Local-energy lower bounds in the S sector of charges −2, −3, +6 with masses 6, 1, ∞

Particles 1, 2 and 3 have charges −2, −3, +6 and masses 6, 1, ∞, and move in continuous space. With ħ = 1,
H = p₁²/12 + p₂²/2 − 12/r₁ − 18/r₂ + 6/r₁₂,
where r₁ and r₂ are measured from particle 3.
The S sector has L = 0 and even parity. Its continuum starts at E∞ = −432, the 1s energy of the pair (1, 3). Bound the bottom E₁ of its spectrum from below without knowing any higher level, with gaps relative to the binding energy B = E∞ − E₁.

Bounds and the final range are rounded outwards (lower ends down, upper ends up). Gaps come from the printed numbers.

Barta's inequality. Take φ = exp(−S), which needn't be normalizable. Writing ψ = φf gives ⟨H⟩ = ∫ |φ|² Σᵢ|∇ᵢf|²/(2mᵢ) + ⟨Hφ/φ⟩, so E₁ is at least the infimum of the local energy Hφ/φ = V + Σᵢ(ΔᵢS − |∇ᵢS|²)/(2mᵢ). The poles of the potential V cancel if S's slope in each distance is exactly that pair's reduced mass times its attraction, here 6 × 12, 1 × 18 and −(6/7) × 6. That gives S₀ = 72r₁ + 18r₂ − (36/7)r₁₂ and, with θᵢ the angle at particle i,
Hφ/φ = −4266/7 + (432/7) cos θ₁ + (648/7) cos θ₂.
This is least on a straight line, since a stationary triangle would need all three cosines' coefficients to share a strict sign. With particle 1, 2 or 3 in the middle it is −4050/7, −4482/7 or −3186/7, so E₁ ≥ −4482/7. Dropping the repulsion gives −594, which is better. From above, 126 Hylleraas terms give E₁ ≤ −507.643, which sets the scale B ≈ 75.64.

Cubic corrections. Take S = S₀ + P/(ℓ² + r₁² + r₂²) with ℓ = 0.09, where the cubic P leaves those slopes unchanged wherever two particles meet. Hφ/φ is concave in P, so the best P solves a convex problem. Its terms were dropped one at a time, always the one least missed on a sample of triangles. The table admits them in the reverse order, and gives the best bound so far:
term added | E₁ ≥ | gap/B
r₁₂² | −4482/7 | 1.8
r₂³ | −4482/7 | 1.8
r₁³ | −607.2 | 1.3
r₂(r₁² − r₁₂²) | −568 | 0.80
r₁(r₂² − r₁₂²) | −561.7 | 0.71
r₁₂³ | −553 | 0.60
[r₁r₂(r₁ + r₂ − r₁₂) + r₁₂(r₁² + r₂²)/2] | −540.1 | 0.43
r₂² | −537.5 | 0.39
r₁² | −536.6 | 0.38
r₁₂(r₁² − r₂²) | −536.6 | 0.38
With all the terms, ℓ = 0.02 gives −545.8, ℓ = 0.04 gives −540.4 and ℓ = 0.2 gives −538.3.

Certificates. Clearing denominators turns Hφ/φ − E into a polynomial of degree 11, and its Bernstein coefficients are checked to be nonnegative on boxes of size and shape that cover all triangles, however large. With P's coefficients rounded, which can cost a little,
P = 0.31r₁₂² − 6.8r₁³ − 8r₂³ proves E₁ ≥ −609;
P = 0.25r₁₂² − 5.2r₁³ − 3.6r₂³ − 0.71r₁(r₂² − r₁₂²) − 2.2r₂(r₁² − r₁₂²) proves E₁ ≥ −562.3;
P = 0.128r₂² + 0.167r₁₂² − 11.5r₁³ − 7.31r₂³ − 3.53r₁₂³ − 4.3r₁(r₂² − r₁₂²) − 6.6r₂(r₁² − r₁₂²) + 5.9[r₁r₂(r₁ + r₂ − r₁₂) + r₁₂(r₁² + r₂²)/2] proves E₁ ≥ −537.5. On a few triangles, the local energy of S₀ compares as follows with that for the last P, whose three parts use the unrounded slopes:
r₁, r₂, r₁₂ | Hφ/φ for S₀ | S's three slopes | V | terms linear in S | quadratic term | Hφ/φ
0.03, 0.06, 0.06 | −513 | 70.0, 15.6, −1.37 | −600.0 | 595.6 | −508.5 | −512.9
0.03, 0.15, 0.12 | −579 | 71.4, 10.8, 1.16 | −470 | 475 | −483 | −478
0.03, 0.15, 0.18 | −455 | 71.9, 12.5, 0.0103 | −487 | 470 | −509 | −526
0.06, 0.03, 0.03 | −640 | 64.3, 18.1, −2.72 | −600 | 673 | −533 | −460
0.09, 0.12, 0.15 | −498 | 65.2, 15.1, 0.353 | −243.33 | 212.98 | −475.15 | −505.50
0.12, 0.15, 0.03 | −579 | 65.6, 14.7, −3.06 | −20 | 75 | −461 | −406
0.15, 0.06, 0.12 | −581 | 59.4, 20.1, −0.426 | −330 | 387 | −495 | −438
0.18, 0.24, 0.3 | −498 | 64.3, 14.8, 0.693 | −122 | 101 | −467 | −488

What holds the cubic bound down at ℓ = 0.09. The dual optimum (uncertified) is a distribution over the triangles where Hφ/φ is least. Each row merges nearby triangles and shows the heaviest:
weight | r₁, r₂, r₁₂
46% | 0.034, 0.088, 0.111
27% | ≈ 0, 0.0686, 0.0686 (flat)
10% | infinitely large, as 1.00 : 1.00 : ≈ 0 (flat)
8% | infinitely large, as 1.00 : 0.33 : 0.91
5% | 0.0345, ≈ 0, 0.0345 (flat)
4% | 0.0205, 0.0205, ≈ 0 (flat)
< 1% | all others

Higher degrees. Take S = S₀ + P/(ℓ² + r₁² + r₂²)ⁿ, with P of degree 2n + 1 and ℓ from a coarse scan:
n | coefficients | ℓ | E₁ ≥ | gap/B | seconds
1 | 10 | 0.09 | −536.6 | 0.38 | 1
2 | 40 | 0.06 | −510.64 | 0.040 | 9
3 | 98 | 0.04 | −508.115 | 0.0062 | 50
So −508.115 ≤ E₁ ≤ −507.643. The binding energy lies between 75.643 and 76.115.